The curvature of the energy in N for the spin-3/2 XXZ model on a star with three arms

The bonds ⟨ij⟩ are 1–2, 1–3, 1–4. H = Σ J [SᵢˣSⱼˣ + SᵢʸSⱼʸ + Δ SᵢᶻSⱼᶻ], in the sector whose total Sᶻ is N below its maximum. With E(N) the lowest eigenvalue, is G = E(N + 1) + E(N − 1) − 2E(N) positive?
  (a) N = 2; J = 4; Δ = −1/2
  (b) N = 2; J = 4; Δ = 2

Bounds are rounded outwards (lower ones down, upper ones up). Percentages come from the rounded numbers as printed.

(a) Take N = 1. Turn site 1 by π about z, which reverses the sign of the transverse terms (Marshall). Label each site by its number m of steps down from Sᶻ = 3/2, and write each coefficient as ψ times the root of the product of the binomial coefficients C(3, m). No off-diagonal element is positive, so by Perron–Frobenius some ground state is nonnegative and has every symmetry. Up to the site permutations (2 3 4) and (2 3), the amplitudes (with their weights) are ψ₁ on 1000 (3), ψ₂ on 0100 (9). The weight w counts the configurations that share an amplitude, times that product. H is symmetric for the squared norm Σ wψ², and ⟨H⟩ = Σ wψ(Hψ)/Σ wψ². On the amplitudes, H acts as
  (Hψ)₁ = −(9/2)ψ₁ − 18ψ₂
  (Hψ)₂ = −6ψ₁ − (21/2)ψ₂
For any positive ψ, the lowest level is a weighted average of the entry-by-entry ratios Hψ/ψ, as the overlap of ψ with that nonnegative ground state shows. So the least ratio is a lower bound (Barta), while ⟨H⟩ is an upper bound. ψ = (30, 23) gives Hψ = (−549, −843/2), with ratios of about −18.3, −18.33. The least gives E(1) ≥ −843/46 ≥ −18.3261, and ⟨H⟩ = (−49410 − 174501/2)/(2700 + 4761) ≤ −18.3166.

Take N = 2. The amplitudes (with their weights) are ψ₁ on 2000 (3), ψ₂ on 1100 (27), ψ₃ on 0200 (9), ψ₄ on 0110 (27). Now
  (Hψ)₁ = (9/2)ψ₁ − 36ψ₂
  (Hψ)₂ = −4ψ₁ − (7/2)ψ₂ − 4ψ₃ − 12ψ₄
  (Hψ)₃ = −12ψ₂ − (15/2)ψ₃
  (Hψ)₄ = −12ψ₂ − (15/2)ψ₄
ψ = (23, 17, 14, 14) gives Hψ = (−1017/2, −751/2, −309, −309), with ratios of about −22.11, −22.09, −22.07, −22.07. The least gives E(2) ≥ −1017/46 ≥ −22.1087, and ⟨H⟩ = (−70173/2 − 344709/2 − 38934 − 116802)/(1587 + 7803 + 1764 + 5292) ≤ −22.0829.

Take N = 3. The amplitudes (with their weights) are ψ₁ on 3000 (1), ψ₂ on 2100 (27), ψ₃ on 1200 (27), ψ₄ on 1110 (81), ψ₅ on 0300 (3), ψ₆ on 0210 (54), ψ₇ on 0111 (27). Now
  (Hψ)₁ = (27/2)ψ₁ − 54ψ₂
  (Hψ)₂ = −2ψ₁ + (7/2)ψ₂ − 8ψ₃ − 24ψ₄
  (Hψ)₃ = −8ψ₂ − (5/2)ψ₃ − 2ψ₅ − 12ψ₆
  (Hψ)₄ = −8ψ₂ − (5/2)ψ₄ − 8ψ₆ − 6ψ₇
  (Hψ)₅ = −18ψ₃ − (9/2)ψ₅
  (Hψ)₆ = −6ψ₃ − 12ψ₄ − (9/2)ψ₆
  (Hψ)₇ = −18ψ₄ − (9/2)ψ₇
ψ = (14, 10, 8, 8, 7, 7, 7) gives Hψ = (−351, −249, −198, −198, −351/2, −351/2, −351/2), with ratios of about −25.07, −24.9, −24.75, −24.75, −25.07, −25.07, −25.07. The least gives E(3) ≥ −351/14 ≥ −25.0715, and ⟨H⟩ = (−4914 − 67230 − 42768 − 128304 − 7371/2 − 66339 − 66339/2)/(196 + 2700 + 1728 + 5184 + 147 + 2646 + 1323) ≤ −24.8786.

Hence G ≥ −25.0715 − 18.3261 − 2·(−22.0829) = 0.7682 and G ≤ −24.8786 − 18.3166 − 2·(−22.1087) = 1.0222, a range of 26% of the uncertified numerical value 0.970. So G > 0, and at any chemical potential μ strictly between −3.7568 and −2.9886, E − μN is lower at N = 2 than at 1 or 3.

(b) Take N = 1. Up to the site permutations (2 3 4) and (2 3), the amplitudes (with their weights) are ψ₁ on 1000 (3), ψ₂ on 0100 (9). Now
  (Hψ)₁ = 18ψ₁ − 18ψ₂
  (Hψ)₂ = −6ψ₁ + 42ψ₂
ψ = (37, 8) gives Hψ = (522, 114), with ratios of about 14.11, 14.25. The least gives E(1) ≥ 522/37 ≥ 14.1081, and ⟨H⟩ = (57942 + 8208)/(4107 + 576) = 3150/223 ≤ 14.1256.

Take N = 2. The amplitudes (with their weights) are ψ₁ on 2000 (3), ψ₂ on 1100 (27), ψ₃ on 0200 (9), ψ₄ on 0110 (27). Now
  (Hψ)₁ = −18ψ₁ − 36ψ₂
  (Hψ)₂ = −4ψ₁ + 14ψ₂ − 4ψ₃ − 12ψ₄
  (Hψ)₃ = −12ψ₂ + 30ψ₃
  (Hψ)₄ = −12ψ₂ + 30ψ₄
ψ = (32, 4, 1, 1) gives Hψ = (−720, −88, −18, −18), with ratios −22.5, −22, −18, −18. The least gives E(2) ≥ −45/2 = −22.5, and ⟨H⟩ = (−69120 − 9504 − 162 − 486)/(3072 + 432 + 9 + 27) = −6606/295 ≤ −22.3932.

Take N = 3. The amplitudes (with their weights) are ψ₁ on 3000 (1), ψ₂ on 2100 (27), ψ₃ on 1200 (27), ψ₄ on 1110 (81), ψ₅ on 0300 (3), ψ₆ on 0210 (54), ψ₇ on 0111 (27). Now
  (Hψ)₁ = −54ψ₁ − 54ψ₂
  (Hψ)₂ = −2ψ₁ − 14ψ₂ − 8ψ₃ − 24ψ₄
  (Hψ)₃ = −8ψ₂ + 10ψ₃ − 2ψ₅ − 12ψ₆
  (Hψ)₄ = −8ψ₂ + 10ψ₄ − 8ψ₆ − 6ψ₇
  (Hψ)₅ = −18ψ₃ + 18ψ₅
  (Hψ)₆ = −6ψ₃ − 12ψ₄ + 18ψ₆
  (Hψ)₇ = −18ψ₄ + 18ψ₇
ψ = (27, 2, 1, 1, 1, 1, 1) gives Hψ = (−1566, −114, −20, −20, 0, 0, 0), with ratios −58, −57, −20, −20, 0, 0, 0. The least gives E(3) ≥ −58, and ⟨H⟩ = (−42282 − 6156 − 540 − 1620)/(729 + 108 + 27 + 81 + 3 + 54 + 27) ≤ −49.1720.

Hence G ≥ −58 + 14.1081 − 2·(−22.3932) = 0.8945 and G ≤ −49.172 + 14.1256 − 2·(−22.5) = 9.9536, a range of 424% of the numerical value 2.136. So G > 0, and at any chemical potential μ strictly between −36.5013 and −35.6068, E − μN is lower at N = 2 than at 1 or 3.